Choosing moments to bound the energy of an acyclic C₁₂H₁₄ non-Kekulé diradical in the Pariser–Parr–Pople model

The molecule is C₁₂H₁₄, with the SMILES [CH2]C=C(C=C)C(=C)C=CC([CH2])=C. Its 12 carbons, numbered in that order, have one π orbital each, and the 11 bonds are 1–2–3–4–5, 6–7, 8–9–10–11, 3–6, 6–8 and 10–12. The Hamiltonian is H = −t Σ hᵢⱼ + U Σ nᵢ↑nᵢ↓ + Σ Vᵢⱼ(nᵢ − 1)(nⱼ − 1), where hᵢⱼ = Σσ (c†ᵢσ cⱼσ + h.c.) hops along a bond. Here t = 2.4 eV and U = 11.26 eV. The geometry is idealized as flat, with bonds of 1.4 Å and 120° angles; 1–2–3–6, 6–3–4–5, 2–3–6–7, 3–6–8–9, 6–8–9–10 and 8–9–10–12 are trans. The last sum has each pair of atoms once. At r Å apart, Vᵢⱼ is Ohno's form U/√(1 + (Ur/14.4)²) rounded to 0.01 eV, which at the shortest distances gives 7.59 eV at 1.40 Å, 5.25 eV at 2.425 Å and 4.68 eV at 2.80 Å.

E₀ is the lowest energy of this finite lattice model with 12 π electrons. Which of 11 families of constraints raise a lower bound on it most?

Bounds are rounded outwards (lower ones down, upper ones up), and in the table of candidates, shares between 1.5% and 2% are rounded down. Unless stated otherwise, gaps and percentages come from the printed numbers.

The Hückel levels are ±5.199, ±4.379, ±3.102, ±2.400, ±1.329 and 0 (twice) eV, so 12 free electrons leave an open shell, with two in the two orbitals at 0 eV, at a total of −32.82 eV. With the interaction, the best determinant found, which breaks spin symmetry with |n↑ − n↓| up to 0.71, gives E₀ ≤ −21.797 eV, and a Lanczos vector of spin 0 over 853,776 determinants gives E₀ ≤ −23.216 eV. Their difference, 1.419 eV, serves as the correlation energy.

A ground state makes the matrix ⟨A†B⟩ positive semidefinite for A, B in any list of operators, and has ⟨A†(Σnᵢ − 12)⟩ = 0, so the least ⟨H⟩ under these conditions is a lower bound. The first list has 1, cᵢσ, nᵢ, nᵢ↑nᵢ↓, cᵢ↑cᵢ↓, the spins Sᵢ and their adjoints. Averaging over spin rotations and particle–hole conjugation leaves 312 unknown moments, and the bound is −32.819 eV, which up to rounding is no better than dropping the interaction. No state has the optimal moments found. They make atom 10 empty, single and double with probabilities p₀ = 0.000, p₁ = 1.000 and p₂ = 0.000, for which Cauchy–Schwarz limits √(⟨h₉,₁₀⟩² + ⟨h₁₀,₁₁⟩² + ⟨h₁₀,₁₂⟩²) to √(8p₁)(√p₀ + √p₂) = 0.00, yet they have √(0.807² + 1.291² + 1.291²) = 2.00.

At atom 3 the equations of motion are
  [c₃↑, H] = −2.4c₂↑ − 2.4c₄↑ − 2.4c₆↑ + 11.26n₃↓c₃↑ + φc₃↑,
  [n₃↓c₃↑, H] = 11.26n₃↓c₃↑ + φn₃↓c₃↑ − 2.4(n₃↓c₂↑ − S⁻₃c₂↓ + c†₂↓c₃↑c₃↓) − 2.4(n₃↓c₄↑ − S⁻₃c₄↓ + c†₄↓c₃↑c₃↓) − 2.4(n₃↓c₆↑ − S⁻₃c₆↓ + c†₆↓c₃↑c₃↓),
where φ = 7.59(n₂ − 1) + 7.59(n₄ − 1) + 7.59(n₆ − 1) + 5.25(n₁ − 1) + … is the potential of the other atoms.
They suggest some of these 11 candidates, each taken together with adjoints, spin-rotated images and i ↔ j:
- Hubbard operators: nᵢ↓cᵢ↑ on the 12 atoms
- bond hops: c†ᵢσ cⱼσ′ on the 11 bonds
- bond pairs: cᵢσ cⱼσ′ on the 11 bonds
- spin-dressed electrons: Sᶻᵢcⱼ↑ + S⁻ᵢcⱼ↓ on the 11 bonds
- pair-dressed holes: c†ⱼ↓cᵢ↑cᵢ↓ on the 11 bonds
- electron triples: cᵢ↑cᵢ↓cⱼ↑ on the 11 bonds
- exchange operators: Sᵢ·Sⱼ on the 11 bonds
- distant spin dressings: Sᶻᵢcₖ↑ + S⁻ᵢcₖ↓ on the 13 pairs i, k two bonds apart
- distant hops: c†ᵢσ cₖσ′ on the 13 pairs i, k two bonds apart
- two-site density matrices: ρ ⪰ 0 on the 11 bonds
- three-site density matrices: ρ ⪰ 0 on the 13 connected triples

Each round tries every candidate left. The table gives the share of the remaining gap that it closes, and the best is kept. A row ends when its family is kept. We stop after six rounds. Figures for sets whose bounds aren't printed use unrounded values.

candidate | round 1 | round 2 | round 3 | round 4 | round 5 | round 6
Hubbard operators | 54% | 5% | 7% | 9% | 8% | 9%
bond hops | 83%
bond pairs | 33% | 16% | 6% | 27% | 3% | 1%
spin-dressed electrons | 0% | 21% | 21%
pair-dressed holes | 35% | 6% | 4% | 31% | 16%
electron triples | 0% | 8% | 3% | 7% | 1.5% | 0.3%
exchange operators | 0% | 0% | 0% | <0.1% | 0.2% | 0.3%
distant spin dressings | 0% | 1% | 2% | 6% | 9% | 12%
distant hops | 0% | 35%
two-site density matrices | 28% | 4% | 4% | 19% | 0% | 0%
three-site density matrices | 58% | 22% | 14% | 32%

round | added | moments | largest block | seconds for the kept set | E₀ ≥ | gap/correlation energy
1 | bond hops | 629 | 24 | 0.3 | −24.813 | 113%
2 | distant hops | 1137 | 37 | 1.5 | −24.262 | 74%
3 | spin-dressed electrons | 1316 | 37 | 2.2 | −24.039 | 58%
4 | three-site density matrices | 1667 | 37 | 4.7 | −23.776 | 39%
5 | pair-dressed holes | 2003 | 56 | 6.6 | −23.685 | 33%
6 | distant spin dressings | 2629 | 82 | 9.9 | −23.627 | 29%

The distant hops work together with the bond hops: they raise the bound by under 0.001 eV in round 1, but by 0.551 eV in round 2. Once the bond hops are in, the gain from three-site density matrices falls from 5.551 eV to 0.354 eV. Leaving one family out of the final set multiplies its gap by 5.3 (bond hops), 1.17 (distant hops), 1.96 (spin-dressed electrons), 1.17 (three-site density matrices), 1.24 (pair-dressed holes) and 1.14 (distant spin dressings).

Here are some uncertified moments of the optima found, beside the trial state's. Some spin correlations are left out.

moment | round 1 | round 2 | round 6 | trial state
⟨n₁↑n₁↓⟩ | 0.143 | 0.142 | 0.145 | 0.146
⟨n₂↑n₂↓⟩ | 0.181 | 0.175 | 0.183 | 0.187
⟨n₃↑n₃↓⟩ | 0.184 | 0.167 | 0.182 | 0.178
⟨n₄↑n₄↓⟩ | 0.181 | 0.175 | 0.183 | 0.187
⟨n₅↑n₅↓⟩ | 0.143 | 0.142 | 0.144 | 0.145
⟨h₁₂⟩ | 1.562 | 1.548 | 1.555 | 1.585
⟨h₂₃⟩ | 1.028 | 1.018 | 0.964 | 0.928
⟨h₃₄⟩ | 1.032 | 1.023 | 0.971 | 0.939
⟨h₃₆⟩ | 0.976 | 0.947 | 0.890 | 0.834
⟨h₄₅⟩ | 1.559 | 1.544 | 1.550 | 1.576
⟨S₁·S₂⟩ | – | – | −0.374 | −0.380
⟨S₂·S₃⟩ | – | – | −0.166 | −0.144
⟨S₃·S₄⟩ | – | – | −0.167 | −0.146
⟨S₃·S₆⟩ | – | – | −0.142 | −0.120

The mean occupations per one-electron orbital, each rounded on its own, are:

level | round 1 | round 2 | round 6 | trial state
−5.199 | 1.986 | 1.929 | 1.978 | 1.969
−4.379 | 1.993 | 1.953 | 1.960 | 1.955
−3.102 | 1.980 | 1.975 | 1.923 | 1.928
−2.400 | 1.977 | 2.000 | 1.907 | 1.918
−1.329 | 1.954 | 1.912 | 1.877 | 1.835
0.000 | 1.000 | 1.000 | 1.000 | 1.000
1.329 | 0.046 | 0.088 | 0.123 | 0.165
2.400 | 0.023 | 0.0004 | 0.093 | 0.082
3.102 | 0.020 | 0.025 | 0.077 | 0.072
4.379 | 0.007 | 0.047 | 0.040 | 0.045
5.199 | 0.014 | 0.071 | 0.022 | 0.031

With the multipliers checked in interval arithmetic, the families kept give −23.627 ≤ E₀ ≤ −23.216 eV. For the plain Hubbard model on the same graph, in units of t, here is the bracket with the first list and Hubbard operators, and the share of it that one more family closes.

model | Hubbard, U = 1t | Hubbard, U = 2t | Hubbard, U = 4t
E₀ ≤ | −11.120 | −9.065 | −6.235
E₀ ≥ | −11.455 | −9.731 | −7.317
bond hops | 1% | 7% | 12%
bond pairs | 0% | 0% | 0%
spin-dressed electrons | 60% | 58% | 57%
pair-dressed holes | 12% | 10% | 8%
electron triples | 0% | 0% | 0%
exchange operators | 0% | 0% | 0%
distant spin dressings | 52% | 45% | 33%
distant hops | 0% | 0% | 0%
two-site density matrices | 0% | 0% | 0%
three-site density matrices | 31% | 30% | 34%